A waveguide of width 3 with two bulges

x | 0 | 6 | 12 | 18 | 20 | 21
ceiling | 3 | 4 | 1 | 4 | 1 | 3
floor | 0 | 0 | 0 | 0 | 0 | 0

Two hard walls run straight between these heights, and level beyond them. Bound the eigenvalues λₙ of −∇² below the continuum.

Bounds are rounded outwards (lower ones down, upper ones up), and all levels with the potential V are rounded down. Gaps and percentages come from the printed numbers.

The continuum's edge is π²/9 = 1.096623. A cross-section of width w costs at least V = π²/w², so the lowest level of −f″ + Vf is a lower bound. Trial states f(x) times the local transverse ground state instead see W = V + (π²(a² + ab + b²)/3 + (a − b)²/4)/w², where a and b are the floor's and ceiling's slopes. So every level of −f″ + Wf is an upper bound (Born–Huang).

x | w | a, b | Ww²
0 to 6 | 3 to 4 | 0, 1/6 | 109π²/108 + 1/144 = 9.968
6 to 12 | 4 to 1 | 0, −1/2 | 13π²/12 + 1/16 = 10.75
12 to 18 | 1 to 4 | 0, 1/2 | 13π²/12 + 1/16 = 10.75
18 to 20 | 4 to 1 | 0, −3/2 | 7π²/4 + 9/16 = 17.83
20 to 21 | 1 to 3 | 0, 2 | 7π²/3 + 1 = 24.03

At the energy edge − κ², the solution that decays on the left starts with f′/f = κ. By Sturm, a level lies lower exactly if f has a node or ends with f′/f < −κ. In unit steps, integrate with each step's least V at κ = 0.55, and with its largest W at κ = 0.41. The integration carries unrounded values.

to x | w there | least V | f′/f | largest W | f′/f
1 | 19/6 | 0.984 | 0.480 | 1.108 | 0.417
2 | 10/3 | 0.888 | 0.390 | 0.994 | 0.342
3 | 7/2 | 0.806 | 0.289 | 0.897 | 0.230
4 | 11/3 | 0.734 | 0.176 | 0.814 | 0.090
5 | 23/6 | 0.672 | 0.041 | 0.741 | −0.101
6 | 4 | 0.617 | −0.142 | 0.678 | −0.420
7 | 7/2 | 0.617 | −0.389 | 0.878 | −0.823
8 | 3 | 0.806 | −0.616 | 1.195 | −2.380
9 | 5/2 | 1.097 | −0.774 | 1.721 | node
10 | 2 | 1.579 | −0.383 | 2.689 | –
11 | 3/2 | 2.467 | 0.979 | 4.780 | –
12 | 1 | 4.386 | 1.868 | 10.755 | –
13 | 3/2 | 4.386 | 1.895 | 10.755 | –
14 | 2 | 2.467 | 1.331 | 4.780 | –
15 | 5/2 | 1.579 | 0.949 | 2.689 | –
16 | 3 | 1.097 | 0.657 | 1.721 | –
17 | 7/2 | 0.806 | 0.404 | 1.195 | –
18 | 4 | 0.617 | 0.151 | 0.878 | –
19 | 5/2 | 0.617 | −0.033 | 2.853 | –
20 | 1 | 1.579 | 0.612 | 17.834 | –
21 | 3 | 1.097 | 0.570 | 24.029 | –

The first ends above −0.55 with no node, so no level is below 0.7941. The second has a node, so λ₁ ≤ 0.9286. These and finer steps give these levels, where with V only the first is a bound:

step | levels with V | with W
1 | 0.7959, 0.9751, 1.0746 | 0.9193
1/4 | 0.8300, 1.096326 | 0.8761
1/32 | 0.8410 | 0.8647

Cutting off a lead 1.5 widths down with a Robin wall of coefficient κ leaves a tail that costs at least its threshold minus κ². So λₙ is at least the smaller of that and the cut region's n-th level, which finite elements bound by Lehmann–Goerisch. The same functions, with tails that decay at the rate κ, give upper bounds. Binding is the edge minus the upper bound.

n | κ | lower | upper | binding/edge | gap/binding
1 | 0.4882 | 0.858213 | 0.858215 | 21.7% | 0.00084%

Neumann cuts at x = 0 and 21 leave level 2 at or above 1.129, so exactly one level lies below the edge. Of the binding energy of λ₁, in steps of 1/32, V gives 107%, and W gives 97%.